Density-matrix bounds for tetrafluorohydrazine (N₂F₄) as the N1–F2 bond stretches, (6e, 6o)

The model geometry is C2, with these bond lengths in Å: N1–F1, N2–F3 1.42; N1–F2, N2–F4 1.36; N1–N2 1.30. Angles: F1–N1–N2 118°, F2–N1–N2 110°. Dihedrals: F1–N1–N2–F3 −41°, F2–N1–N2–F3 77°. From there N1–F2 is set to r = 1.2, 1.36, 1.6, 2, 2.3, 2.7 and 3.4 Å, the pieces moving rigidly. At each point H is the Coulomb Hamiltonian of 6 electrons in the 6 natural orbitals of a singlet CASSCF/6-31G solution, with 22 inner orbitals kept full. This finite model is defined by its integrals in double precision, and its lower bounds say nothing about the continuum.

Orbitals at 1.36 Å (main atomic weights):
1: σ(N1–N2); N2 2p 45%, N1 2p 42%
2: σ(N1–F2); F2 2p 60%, N1 2p 34%
3: σ(N2–F3); F3 2p 61%, N2 2p 32%
4: σ*(N2–F3); N2 2p 38%, F3 2p 35%
5: σ*(N1–F2); N1 2p 37%, F2 2p 36%
6: σ*(N1–N2); N2 2p 38%, N1 2p 32%

E(r) is H's lowest singlet eigenvalue, in millihartree (mEh) from −506.102 hartree. The correlation energy will mean its depth below the restricted Hartree–Fock solution of H that is reached from Φ, the closed-shell determinant of these orbitals with most weight in that state. How do the lower bounds hold up along this path, and do MP2 or coupled cluster fall below them?

Energy bounds are rounded outwards (lower ones down, upper ones up), and MP2, CCSD and CCSD(T) energies towards E. The bounds' gaps, and the percentages that follow, come from the printed numbers.

⟨H⟩ is linear in the one- and two-electron density matrices (the moments), so its minimum under conditions that every state obeys is a lower bound, here certified in interval arithmetic. The minimizing moments are called the optimum. With annihilators a, occupations n = a†a and their total N, ⟨B†B⟩ ≥ 0 for any linear combination B of monomials aa (D), a†a† (Q) or a†a (G). For aaa (T1) or a†aa (T2), the three-electron terms cancel in ⟨B†B + BB†⟩ ≥ 0. The moments are spin-invariant, and obey the sum rules ⟨X(N − 6)⟩ = ⟨XS_z⟩ = 0 for X = 1 or a†a.

Full CI gives the trial state Ψ, which is numerically exact, so the gaps below are the lower bounds' own slack.
r | natural occupations | weight of Φ | correlation energy | E ≤
1.2 Å | 1.98 1.98 1.94 0.06 0.02 0.02 | 0.95 | 96.0 | −64.128
1.36 Å | 1.98 1.95 1.94 0.06 0.05 0.02 | 0.94 | 109 | −109.230
1.6 Å | 1.98 1.94 1.87 0.13 0.06 0.02 | 0.90 | 136 | −108.288
2 Å | 1.98 1.94 1.58 0.42 0.06 0.02 | 0.75 | 206 | −81.344
2.3 Å | 1.98 1.94 1.34 0.66 0.06 0.02 | 0.64 | 266 | −73.163
2.7 Å | 1.98 1.94 1.15 0.85 0.06 0.02 | 0.55 | 327 | −70.227
3.4 Å | 1.98 1.94 1.02 0.98 0.06 0.02 | 0.49 | 385 | −69.558

Lower bounds, with each gap as a share of the correlation energy:
r | DQ | DQG | DQG+T1 | DQG+T1+T2
1.2 Å | −192.7 (134%) | −67.48 (3.5%) | −64.740 (0.64%) | −64.193 (0.068%)
1.36 Å | −268.7 (146%) | −113.12 (3.6%) | −110.057 (0.76%) | −109.328 (0.090%)
1.6 Å | −340 (170%) | −112.98 (3.5%) | −109.460 (0.86%) | −108.424 (0.10%)
2 Å | −378 (144%) | −86.68 (2.6%) | −82.665 (0.64%) | −81.486 (0.069%)
2.3 Å | −380 (115%) | −78.47 (2.0%) | −74.322 (0.44%) | −73.278 (0.043%)
2.7 Å | −373 (93%) | −75.40 (1.6%) | −71.228 (0.31%) | −70.319 (0.028%)
3.4 Å | −360 (75%) | −74.60 (1.3%) | −70.433 (0.23%) | −69.634 (0.020%)
mean seconds | 0.06 | 0.1 | 0.2 | 1.4

Next is the DQG optimum, uncertified. An eigenvalue is the least value of a condition's mean square over B with coefficients of norm 1 (– if above −10⁻⁵).
r | DQG gap | largest difference from Ψ's occupations | T1 eigenvalue | T2 eigenvalue | gap closed by T1
1.2 Å | 3.352 | 0.0029 | −0.0027 | −0.0044 | 82%
1.36 Å | 3.89 | 0.0026 | −0.0033 | −0.0057 | 79%
1.6 Å | 4.692 | 0.0035 | −0.0043 | −0.0074 | 75%
2 Å | 5.336 | 0.0046 | −0.0059 | −0.0094 | 75%
2.3 Å | 5.307 | 0.0048 | −0.0066 | −0.011 | 78%
2.7 Å | 5.173 | 0.0048 | −0.0072 | −0.012 | 81%
3.4 Å | 5.042 | 0.0048 | −0.0073 | −0.012 | 83%

At 1.36 Å, Ψ has the leading weights |222000⟩ 0.935, |220200⟩ 0.027, |202020⟩ 0.022 (digits are occupations of that point's natural orbitals, in order). The DQG optimum violates T1, for example on orbitals 1 [σ(N1–N2)], 2 [σ(N1–F2)], 3 [σ(N2–F3)] and 4 [σ*(N2–F3)]. Take B₁ = a₄↑a₃↑a₂↑ and B₂ = a₄↑a₃↑a₁↑ (braces are anticommutators).
rounded mean of | Ψ | DQG
{B₁†, B₁} = n₂↑n₃↑n₄↑ + (1−n₂↑)(1−n₃↑)(1−n₄↑) = 1 − n₂↑ − n₃↑ − n₄↑ + n₂↑n₃↑ + n₂↑n₄↑ + n₃↑n₄↑ | 0.0014 | 0.0005
{B₂†, B₂} = n₁↑n₃↑n₄↑ + (1−n₁↑)(1−n₃↑)(1−n₄↑) | 0.0002 | −0.0002
{B₁†, B₂} = [n₃↑n₄↑ − (1−n₃↑)(1−n₄↑)]a†₂↑a₁↑ = −(1 − n₃↑ − n₄↑)a†₂↑a₁↑ | 0.0002 | 0.0010
The last column's −0.0002 for B₂ is already impossible, and the cross term makes it worse. For B = B₁ − B₂, ⟨B†B + BB†⟩ = 0.0005 − 0.0002 − 2×0.0010 = −0.0017, against 0.0012 in Ψ. Alone, this 2×2 block gives E ≥ −113.04, closing 2.1% of the gap.

That optimum also violates T2, for example on orbitals 2 [σ(N1–F2)], 4 [σ*(N2–F3)] and 5 [σ*(N1–F2)]. For B = a†₄↓a₅↑a₂↑, {B†, B} = n₂↑(1−n₄↓)n₅↑ + (1−n₂↑)n₄↓(1−n₅↑) = n₄↓ − n₂↑n₄↓ + n₂↑n₅↑ − n₄↓n₅↑ has the mean 0.0005 in Ψ, but −0.0006 in that optimum. Alone, this inequality gives E ≥ −113.10, closing 0.5% of the gap.

At 2 Å, where the DQG gap is largest in mEh, Ψ has the leading weights |222000⟩ 0.754, |220200⟩ 0.202, |202020⟩ 0.022. The DQG optimum violates T2, for example on orbitals 1 [σ(N1–N2)], 3 [σ(N1–F2)], 4 [σ*(N1–F2)] and 6 [σ*(N1–N2)]. Take B₁ = a†₁↓a₆↑a₃↑ and B₂ = a†₃↓a₄↑a₃↑.
rounded mean of | Ψ | DQG
{B₁†, B₁} = (1−n₁↓)n₃↑n₆↑ + n₁↓(1−n₃↑)(1−n₆↑) = n₁↓ − n₁↓n₃↑ − n₁↓n₆↑ + n₃↑n₆↑ | 0.2157 | 0.2140
{B₂†, B₂} = n₃↑(1−n₃↓)n₄↑ + (1−n₃↑)n₃↓(1−n₄↑) | 0.0010 | 0.0005
{B₁†, B₂} = −[n₃↑ + (1−n₃↑)]a†₃↓a†₆↑a₄↑a₁↓ = −a†₃↓a†₆↑a₄↑a₁↓ | −0.0101 | −0.0203
In the last column the cross term's size exceeds the Cauchy–Schwarz limit √(0.2140×0.0005) = 0.0103. For B = B₁ + 7B₂, ⟨B†B + BB†⟩ = 0.2140 + 49×0.0005 − 14×0.0203 = −0.0457, against 0.1233 in Ψ. Alone, this 2×2 block gives E ≥ −86.56, closing 2.2% of the gap.

That optimum also violates T1, for example on orbitals 1 [σ(N1–N2)], 3 [σ(N1–F2)], 4 [σ*(N1–F2)] and 6 [σ*(N1–N2)]. Take B₁ = a₆↓a₆↑a₃↑ and B₂ = a₆↑a₄↓a₁↑.
rounded mean of | Ψ | DQG
{B₁†, B₁} = n₃↑n₆↑n₆↓ + (1−n₃↑)(1−n₆↑)(1−n₆↓) = 1 − n₃↑ − n₆↑ − n₆↓ + n₃↑n₆↑ + n₃↑n₆↓ + n₆↑n₆↓ | 0.2154 | 0.2151
{B₂†, B₂} = n₁↑n₄↓n₆↑ + (1−n₁↑)(1−n₄↓)(1−n₆↑) | 0.0019 | 0.0003
{B₁†, B₂} = −[n₆↑ + (1−n₆↑)]a†₃↑a†₆↓a₄↓a₁↑ = −a†₃↑a†₆↓a₄↓a₁↑ | −0.0101 | −0.0203
In the last column the cross term's size exceeds the Cauchy–Schwarz limit √(0.2151×0.0003) = 0.0080. For B = B₁ + 7B₂, ⟨B†B + BB†⟩ = 0.2151 + 49×0.0003 − 14×0.0203 = −0.0544, against 0.1671 in Ψ. Alone, this 2×2 block gives E ≥ −86.63, closing 0.9% of the gap.

At 3.4 Å, Ψ has the leading weights |222000⟩ 0.487, |220200⟩ 0.470, |202020⟩ 0.014. The DQG optimum violates T1, for example on orbitals 2 [σ(N2–F3)], 3, 4 [mixed] and 5 [σ*(N2–F3)]. Take B₁ = a₅↓a₄↑a₂↑ and B₂ = a₅↑a₃↓a₂↑.
rounded mean of | Ψ | DQG
{B₁†, B₁} = n₂↑n₄↑n₅↓ + (1−n₂↑)(1−n₄↑)(1−n₅↓) = 1 − n₂↑ − n₄↑ − n₅↓ + n₂↑n₄↑ + n₂↑n₅↓ + n₄↑n₅↓ | 0.0017 | 0.0011
{B₂†, B₂} = n₂↑n₃↓n₅↑ + (1−n₂↑)(1−n₃↓)(1−n₅↑) | 0.0013 | 0.0006
{B₁†, B₂} = [n₂↑ + (1−n₂↑)]a†₄↑a†₅↓a₅↑a₃↓ = a†₄↑a†₅↓a₅↑a₃↓ | 0.0003 | −0.0035
In the last column the cross term's size exceeds the Cauchy–Schwarz limit √(0.0011×0.0006) = 0.0008. For B = B₁ + B₂, ⟨B†B + BB†⟩ = 0.0011 + 0.0006 − 2×0.0035 = −0.0053, against 0.0036 in Ψ. Alone, this 2×2 block gains next to nothing.

MP2, CCSD (iterated from the CISD amplitudes) and CCSD(T) are floating-point values for the same H, on the restricted Hartree–Fock solution that Φ relaxes to. A value below a lower bound is marked with the first rung that shows it. Unmarked values lie above E.
r | HOMO–LUMO gap (hartree) | MP2 | CCSD | CCSD(T)
1.2 Å | 1.08 | −34.5 | −63.79 | −64.039
1.36 Å | 1.08 | −74.2 | −108.81 | −109.123
1.6 Å | 0.81 | −60.4 | −107.71 | −108.163
2 Å | 0.47 | 0.1 | −80.50 | −81.338
2.3 Å | 0.34 | 26.1 | −72.11 | −73.44 < DQG+T1+T2
2.7 Å | 0.25 | 21.8 | −69.02 | −71.02 < DQG+T1+T2
3.4 Å | 0.16 | −58.3 | −68.34 | −70.89 < DQG+T1
CCSD(T) is below this H's exact energy at 2.3 Å, 2.7 Å and 3.4 Å, at 3.4 Å by at least −69.634 − (−70.89) = 1.256 mEh (0.33% of the correlation energy).

One point's lower bound and another's upper bound enclose E(3.4 Å) − E(1.36 Å), which the trial energies put at 39.672.
conditions | at least | at most | width over that
DQG | −74.60 − (−109.230) = 34.63 | −69.558 − (−113.12) = 43.562 | 23%
DQG+T1 | −70.433 − (−109.230) = 38.797 | −69.558 − (−110.057) = 40.499 | 4.3%
DQG+T1+T2 | −69.634 − (−109.230) = 39.596 | −69.558 − (−109.328) = 39.77 | 0.44%
DQG+T1+T2 proves that 1.36 Å is the lowest of these points in this orbital space, whereas DQG+T1 cannot rule out 1.6 Å.